Weighted Anderson clusters for a spin-½ Heisenberg strip with two sites, one triangle and one square per cell

Each cell n ∈ ℤ has spins aₙ and bₙ of length ½ (ħ = 1), and

H = Σₙ [1.5 (aₙ·bₙ + aₙ·aₙ₊₁) + aₙ·aₙ₊₂ + 0.25 bₙ·bₙ₊₂].

Bound the ground-state energy per cell, e, by sharing each coupling among its copies in a finite cluster, equally and then optimally.

Gaps come from the printed, rounded bounds.

If the translates of K add up to H, then e is at least K's lowest level. All bounds are verified and rounded outwards. On the consecutive sites a₁, b₁, a₂, b₂, a₃, b₃ (written a₁…b₃), equal shares give

K = (1/2) (a₁·b₁ + a₂·b₂ + a₃·b₃) + (3/4) (a₁·a₂ + a₂·a₃) + a₁·a₃ + (1/4) b₁·b₃.

The sectors of K begin at −1.552 for total spin 0 (5 multiplets), −1.177 for 1 (9), −0.616 for 2 (5) and 1.0625 for 3 (1). So e ≥ −1.552.

The lowest multiplet has ⟨a₁·b₁⟩ = −0.48, ⟨a₂·b₂⟩ = −0.72 and ⟨a₃·b₃⟩ = −0.48. To first order, moving part of a positive coupling to a copy with a higher mean raises the level. Optimizing and rounding gives

K = 0.75 a₁·b₁ + 0.75 a₃·b₃ + 0.75 a₁·a₂ + 0.75 a₂·a₃ + a₁·a₃ + 0.25 b₁·b₃.

The sectors of K begin at −1.482 for total spin 0, −1.482 for 1, −0.801 for 2 and 1.0625 for 3. So e ≥ −1.482. These shares leave b₂ out altogether.

Matrix-product states of bond dimension χ give e ≤ −1.186 (χ = 2), −1.266 (χ = 4), −1.311 (χ = 8) and −1.318 (χ = 16 to 48). For 10 of the 18 clusters tried, picked by their results, the table has the lower bound with equal shares, that level's total spin, and the bound with optimized shares. A gap is the distance to −1.318 as a fraction of |e| ≈ 1.318.

cluster | spins | states | equal shares | total spin | gap | optimized | gap | time
a₁…b₃ | 6 | 64 | −1.552 | 0 | 18% | −1.482 | 12% | 0.02 s
a₁…a₄ | 7 | 128 | −1.483 | ½ | 13% | −1.438 | 9.1% | 0.02 s
a₁…b₄ | 8 | 256 | −1.468 | 0 | 11% | −1.438 | 9.1% | 0.09 s
a₁…a₅ | 9 | 512 | −1.415 | ½ | 7.4% | −1.357 | 3.0% | 0.2 s
b₁…a₆ | 10 | 1024 | −1.404 | 1 | 6.5% | −1.350 | 2.4% | 0.2 s
a₁…a₆ | 11 | 2048 | −1.394 | ½ | 5.8% | −1.341 | 1.7% | 0.4 s
b₁…a₇ | 12 | 4096 | −1.385 | 1 | 5.1% | −1.338 | 1.5% | 0.8 s
a₁…a₇ | 13 | 8192 | −1.378 | ½ | 4.6% | −1.330 | 0.91% | 2 s
b₁…b₇ | 13 | 8192 | −1.379 | ½ | 4.6% | −1.336 | 1.4% | 3 s
a₁…b₇ | 14 | 16384 | −1.374 | 0 | 4.2% | −1.329 | 0.83% | 8 s

So −1.329 ≤ e ≤ −1.318. The lower bound comes from the row a₁…b₇, by a separate certificate that is not printed. Optimized, a₁…a₅ already beats the −1.374 of 14 spins with equal shares. On a₁…a₆ optimizing gains 0.053. With the rest kept equal, reweighting aₙ·bₙ and aₙ·aₙ₊₁ alone recovers 98% of the unrounded gain; aₙ·aₙ₊₂ alone, under 0.1%; bₙ·bₙ₊₂ alone, 0.3% (separate gains need not add up).

On a₁…b₇, the rounded shares below, listed from left to right, prove e ≥ −1.330. This cluster's −1.329 in the table above uses the shares before rounding. At the optimum, some state of the lowest level gives all copies of a term one mean. The means are uncertified.

term | copies' means at equal shares | new shares | common mean at the optimum | trial state
aₙ·bₙ | −0.65, −0.62, −0.61, −0.58, −0.61, −0.62, −0.65 | 0, 0.04, 0.52, 0.38, 0.52, 0.04, 0 | −0.639 | −0.651
aₙ·aₙ₊₁ | −0.20, −0.07, −0.11, −0.11, −0.07, −0.20 | 0.06, 0.27, 0.42, 0.43, 0.26, 0.06 | −0.117 | −0.119
aₙ·aₙ₊₂ | −0.19, −0.21, −0.19, −0.21, −0.19 | 0.15, 0.17, 0.36, 0.17, 0.15 | −0.154 | −0.129
bₙ·bₙ₊₂ | −0.20, −0.23, −0.21, −0.23, −0.20 | 0.05, 0.03, 0.09, 0.03, 0.05 | −0.160 | −0.137

Periodic rings have the uncertified energies per cell −1.3182 for 6 cells (inside [−1.329, −1.318]), −1.3260 for 7 (inside) and −1.3170 for 8 (above).

With coupling J on bₙ·bₙ₊₂, the cluster a₁…b₃ has these rounded best shares. The upper bounds use χ ≤ 16.

J | equal-share bound | shares of aₙ·bₙ | aₙ·aₙ₊₁ | e ≥ | e ≤
0.125 | −1.495 | 0.75, 0, 0.75 | 0.75, 0.75 | −1.451 | −1.303
0.375 | −1.617 | 0.75, 0, 0.75 | 0.75, 0.75 | −1.521 | −1.336
0.5 | −1.687 | 0.75, 0, 0.75 | 0.75, 0.75 | −1.567 | −1.358
0.75 | −1.839 | 0.75, 0, 0.75 | 0.75, 0.75 | −1.677 | −1.409